Binary alloy on the simple cubic lattice, with V₁, V₂, V₄ and V₅

The infinite simple cubic lattice consists of the integer points (x, y, z), with metric R² = x² + y² + z². Each site has an occupation n = 0 or 1, and H = Σ V nᵢnⱼ, counting each pair once, with couplings labelled by symmetry class. A solute atom has n = 1, and a host atom n = 0.

class | R² | example | pairs per site
1 | 1 | (0,0,0) to (1,0,0) | 3
2 | 2 | (0,0,0) to (1,1,0) | 6
4 | 4 | (0,0,0) to (2,0,0) | 3
5 | 5 | (0,0,0) to (2,1,0) | 12

Bound the least energy per site E₀ at each concentration θ from 0 to 1/2, for (V₁, V₂, V₄, V₅) = (12, 4, 3, −2), (10, 5, 1, 1) and (10, 2, 1, 3).

With spatial averages θ = ⟨n⟩ and P = ⟨nᵢnⱼ⟩, the energy per site is E = 3V₁P₁ + 6V₂P₂ + 3V₄P₄ + 12V₅P₅. An inequality that holds in every state of a small cluster can be averaged over all the cluster's symmetry images. That makes it a linear constraint on these moments in any configuration, periodic or not. Below, a, b, c, … are the values on a cluster's sites, in order, and brackets give the classes of their pairs. Coexisting domains of two structures attain the chord between their points (θ, E). Kanamori's method proves a chord to be E₀ by writing E minus the chord as a sum of nonnegative terms.

For (12, 4, 3, −2), E = 36P₁ + 24P₂ + 9P₄ − 24P₅. A search of periodic cells suggests these structures, with moments (θ, P₁, P₂, P₄, P₅):
I: the pure host; (0, 0, 0, 0, 0); E = 0
II: solute atoms only at (0,0,0), (2,1,0), (1,2,0), (1,0,1), (3,1,1), (0,2,1), (1,1,2), (0,1,3), with periods (2,2,2), (2,−2,2), (−2,2,2) (32-site cell, space group Ia-3d); (1/4, 0, 1/16, 0, 1/8); E = −3/2
III: solute atoms only where x + y − z ≡ 0 mod 3 (3-site cell, space group P-3m1); (1/3, 0, 1/6, 0, 1/6); E = 0
IV: solute atoms only where x + 2y − z ≡ 0, 1 mod 4 (4-site cell, space group Cmcm); (1/2, 1/6, 1/4, 1/6, 1/3); E = 11/2

On the 6-site cluster a (0,−1,0), b (−1,0,0), c (0,0,0), d (1,0,0), e (0,1,0), f (0,0,2) [ac, bc, cd, ce in class 1; ab, ad, be, de in 2; ae, bd, cf in 4; af, bf, df, ef in 5], the integer N = a+b+c+d+e−f has ⟨N⟩ = 4θ and ⟨N²⟩ = 6θ + 8P₁ + 8P₂ + 2P₄ − 8P₅, so N(N−1) ≥ 0 gives L₁ = θ + 4P₁ + 4P₂ + P₄ − 4P₅ ≥ 0.
Chord I–II is exact, as E + 6θ = 6L₁ + 12P₁ + 3P₄ ≥ 0.
On the sites of L₁, N = a+b+c+d+e−f has ⟨N⟩ = 4θ and ⟨N²⟩ = 6θ + 8P₁ + 8P₂ + 2P₄ − 8P₅, so (N−1)(N−2) ≥ 0 gives L₂ = 1 − 3θ + 4P₁ + 4P₂ + P₄ − 4P₅ ≥ 0.
Chord II–III is exact, as E − (18θ − 6) = 6L₂ + 12P₁ + 3P₄ ≥ 0.
On the straight row a (0,0,0), b (1,0,0), c (2,0,0) [ab, bc in 1; ac in 4], (a+b+c−1)(a+b+c−2) ≥ 0 gives L₃ = 1 − 3θ + 2P₁ + P₄ ≥ 0.
On a (0,0,−1), b (0,−1,0), c (−2,0,0), d (−1,0,0), e (0,0,0), f (1,0,0), g (2,0,0), k (0,1,0), l (0,0,1), add these lines, whose means follow the arrows:
  2(c + g) − (d + f) − 3(a + b + k + l) − 5e → −15θ
  3(ae + be + ek + el) + cd + de + ef + fg → 16P₁
  2(ab + ak + bl + kl) → 8P₂
  2(al + bk) + df − (ce + eg) → 3P₄
  −(ac + ag + bc + bg + ck + cl + gk + gl) → −8P₅
Over 2⁹ states the least sum is −5, so L₄ = 5 − 15θ + 16P₁ + 8P₂ + 3P₄ − 8P₅ ≥ 0.
Chord III–IV is exact, as E − (33θ − 11) = 4L₂ + 2L₃ + L₄ ≥ 0.

The formation energies E − 45θ are −51/4 (II), −15 (III) and −17 (IV). A linear program at fixed θ also bounds E₀, starting from the range that the one-site moment leaves each term alone (Fréchet's inequalities). The table gives its bound at the θ of II, III and IV as larger clusters are admitted, and the worst gap there, relative to the 23/4 by which IV beats a random arrangement with the same θ, which has E = 45/4.

θ | 1/4 | 1/3 | 1/2 | gap
each term alone (Fréchet) | −6 | −8 | −12 | 304%
plus L on ≤ 3 sites | −6 | −8 | −15/2 | 226%
plus L on ≤ 6 sites | −3/2 | 0 | 9/2 | 17%
plus L on ≤ 9 sites | −3/2 | 0 | 11/2 | 0

For (10, 5, 1, 1), E = 30P₁ + 30P₂ + 3P₄ + 12P₅. The candidates are:
I: θ = 0, E = 0
V: solute atoms only at (0,0,0), (1,1,1), with periods (2,2,0), (2,0,2), (0,2,2) (16-site cell, space group Fd-3m); (1/8, 0, 0, 0, 0); E = 0
VI: solute atoms only at (0,0,0), with periods (1,1,1), (1,−1,1), (−1,1,1) (4-site cell, space group Im-3m); (1/4, 0, 0, 1/4, 0); E = 3/4
VII: solute atoms only at (0,0,0), (0,1,0), (1,0,1), (0,1,2), (1,0,3), (1,1,3), with periods (2,2,0), (2,0,2), (0,2,2) (16-site cell, space group I4₁/amd); (3/8, 1/12, 1/12, 1/4, 1/12); E = 27/4
VIII: solute atoms only where y + z ≡ 0 mod 2 (2-site cell, space group P4/mmm); (1/2, 1/6, 1/6, 1/2, 1/6); E = 27/2

Chord I–V is exact, as E = 30P₁ + 30P₂ + 3P₄ + 12P₅ ≥ 0.
On a (−1,0,0), b (0,0,0), c (1,0,0), d (2,0,0), e (−1,1,0), f (0,1,0), g (1,1,0), k (2,1,0), l (0,2,0), m (1,2,0), add:
  −(b + c + e + f + g + k + l + m) → −8θ
  ab + ae + bc + bf + cd + cg + dk + ef + fg + fl + gk + gm + lm → 13P₁
  be + bg + cf + ck + el + fm + gl + km → 8P₂
  bl + cm + eg + fk → 4P₄
  ag + al + bk + bm + ce + cl + df + dm + em + kl → 10P₅
  ek − ad → 0, in a further class 8′, with R² = 9
Over 2¹⁰ states the least sum is −1, so L₅ = 1 − 8θ + 13P₁ + 8P₂ + 4P₄ + 10P₅ ≥ 0.
Chord V–VI is exact, as E − (6θ − 3/4) = (3/4)L₅ + (81/4)P₁ + 24P₂ + (9/2)P₅ ≥ 0.
On the regular tetrahedron a (0,0,0), b (1,1,0), c (1,0,1), d (0,1,1) [all pairs in class 2], N = a+b+c+d has ⟨N⟩ = 4θ and ⟨N²⟩ = 4θ + 12P₂, so (N−1)(N−2) ≥ 0 gives L₆ = 1 − 4θ + 6P₂ ≥ 0.
On the tetrahedron a (1,0,0), b (2,0,0), c (0,1,0), d (0,0,1) [ab in 1; ac, ad, cd in 2; bc, bd in 5], N = a+b+c+d has ⟨N⟩ = 4θ and ⟨N²⟩ = 4θ + 2P₁ + 6P₂ + 4P₅, so (N−1)(N−2) ≥ 0 gives L₇ = 1 − 4θ + P₁ + 3P₂ + 2P₅ ≥ 0.
On the square a (0,0,0), b (1,0,0), c (0,1,0), d (1,1,0) [ab, ac, bd, cd in 1; ad, bc in 2], N = a+b+c+d has ⟨N⟩ = 4θ and ⟨N²⟩ = 4θ + 8P₁ + 4P₂, so (N−1)(N−2) ≥ 0 gives L₈ = 1 − 4θ + 4P₁ + 2P₂ ≥ 0.
On a (0,−1,0), b (1,−1,0), c (−1,0,0), d (0,0,0), e (1,0,0), f (2,0,0), g (−1,1,0), k (0,1,0), l (1,1,0), m (2,1,0), o (0,2,0), p (1,2,0), add:
  −3(a + b + c + f + g + m + o + p) − 6(d + e + k + l) → −48θ
  3(de + dk + el + kl) + 2(ad + be + cd + ef + gk + ko + lm + lp) + ab + cg + fm + op → 32P₁
  2(ae + bd + ck + dg + dl + ek + em + fl + kp + lo) + ac + bf + go + mp → 24P₂
  ak + bl + ce + df + do + ep + gl + km → 8P₄
  af + ag + al + bc + bk + bm + cl + co + dm + dp + eg + eo + fk + fp + gp + mo → 16P₅
Over 2¹² states the least sum is −10, so L₉ = 5 − 24θ + 16P₁ + 12P₂ + 4P₄ + 8P₅ ≥ 0.
Chord VI–VII is exact, as E − (48θ − 45/4) = (3/4)L₆ + 3L₇ + (15/4)L₈ + (3/4)L₉ ≥ 0.
On the sites of L₉, add:
  −4(a + b + c + f + g + m + o + p) − 8(d + e + k + l) → −64θ
  3(de + dk + el + kl) + 2(ad + be + cd + ef + gk + ko + lm + lp) + ab + cg + fm + op → 32P₁
  2(ae + bd + ck + dg + dl + ek + em + fl + kp + lo) + ac + bf + go + mp → 24P₂
  ak + bl + ce + df + do + ep + gl + km → 8P₄
  af + ag + al + bc + bk + bm + cl + co + dm + dp + eg + eo + fk + fp + gp + mo → 16P₅
Over 2¹² states the least sum is −16, so L₁₀ = 2 − 8θ + 4P₁ + 3P₂ + P₄ + 2P₅ ≥ 0.
Chord VII–VIII is exact, as E − (54θ − 27/2) = (3/4)L₆ + 3L₇ + (15/4)L₈ + 3L₁₀ ≥ 0.
The formation energies E − 75θ are −75/8 (V), −18 (VI), −171/8 (VII) and −24 (VIII). At θ = 1/2 the linear program's bound, with Fréchet's inequalities always kept, drops from 27/2 to 447/34 without L₆, 211/16 without L₈ and 51/4 without L₁₀. No other single L matters there.

For (10, 2, 1, 3), E = 30P₁ + 12P₂ + 3P₄ + 36P₅. The candidates are:
I: θ = 0, E = 0
V: θ = 1/8, E = 0
VI: θ = 1/4, E = 3/4
IX: solute atoms only where 3x + 5y − z ≡ 0, 2, 4, 6, 8 mod 12 (12-site cell, space group C2/m); (5/12, 0, 1/3, 1/3, 0); E = 5
X: solute atoms only where x + y + z ≡ 0 mod 2 (2-site cell, rock-salt order); (1/2, 0, 1/2, 1/2, 0); E = 15/2

Chord I–V is exact, as E = 30P₁ + 12P₂ + 3P₄ + 36P₅ ≥ 0.
Chord V–VI is exact, as E − (6θ − 3/4) = (3/4)L₅ + (81/4)P₁ + 6P₂ + (57/2)P₅ ≥ 0.
On a (0,0,−1), b (1,0,−1), c (0,−1,0), d (1,−1,0), e (−1,0,0), f (0,0,0), g (1,0,0), k (2,0,0), l (0,1,0), m (1,1,0), o (0,−1,1), p (1,−1,1), r (0,0,1), s (1,0,1), t (0,1,1), u (1,1,1), add:
  −5(o + p + t + u) − 8(a + b + c + d + e + k + l + m + r + s) − 14(f + g) → −128θ
  8(ef + gk) + 5(af + bg + cf + dg + fl + fr + gm + gs) + 3(cd + co + dp + fg + lm + lt + mu + or + ps + rt + su) + 2(ab + rs) + op + tu → 95P₁
  3(fo + ft + gp + gu) + 2(ac + ae + ag + al + bd + bf + bk + bm + ce + cg + cr + df + dk + ds + el + er + fm + fs + gl + gr + km + ks + lr + ms) → 60P₂
  2(ar + bs + cl + dm + eg + fk + ot + pu) → 16P₄
  3(ak + be + ck + de + em + es + kl + kr) + 2(ao + as + at + bp + br + bu + ct + du + lo + mp) + cm + dl + ou + pt → 48P₅
Over 2¹⁶ states the least sum is −28, so L₁₁ = 28 − 128θ + 95P₁ + 60P₂ + 16P₄ + 48P₅ ≥ 0.
Chord VI–IX is exact, as E − ((51/2)θ − 45/8) = (3/8)L₈ + (3/16)L₁₁ + (171/16)P₁ + 27P₅ ≥ 0.
Chord IX–X is exact, as E − (30θ − 15/2) = (3/2)L₈ + 3L₁₀ + 12P₁ + 30P₅ ≥ 0.
The formation energies E − 81θ are −81/8 (V), −39/2 (VI), −115/4 (IX) and −33 (X).

The searches whose results were kept took 4 s.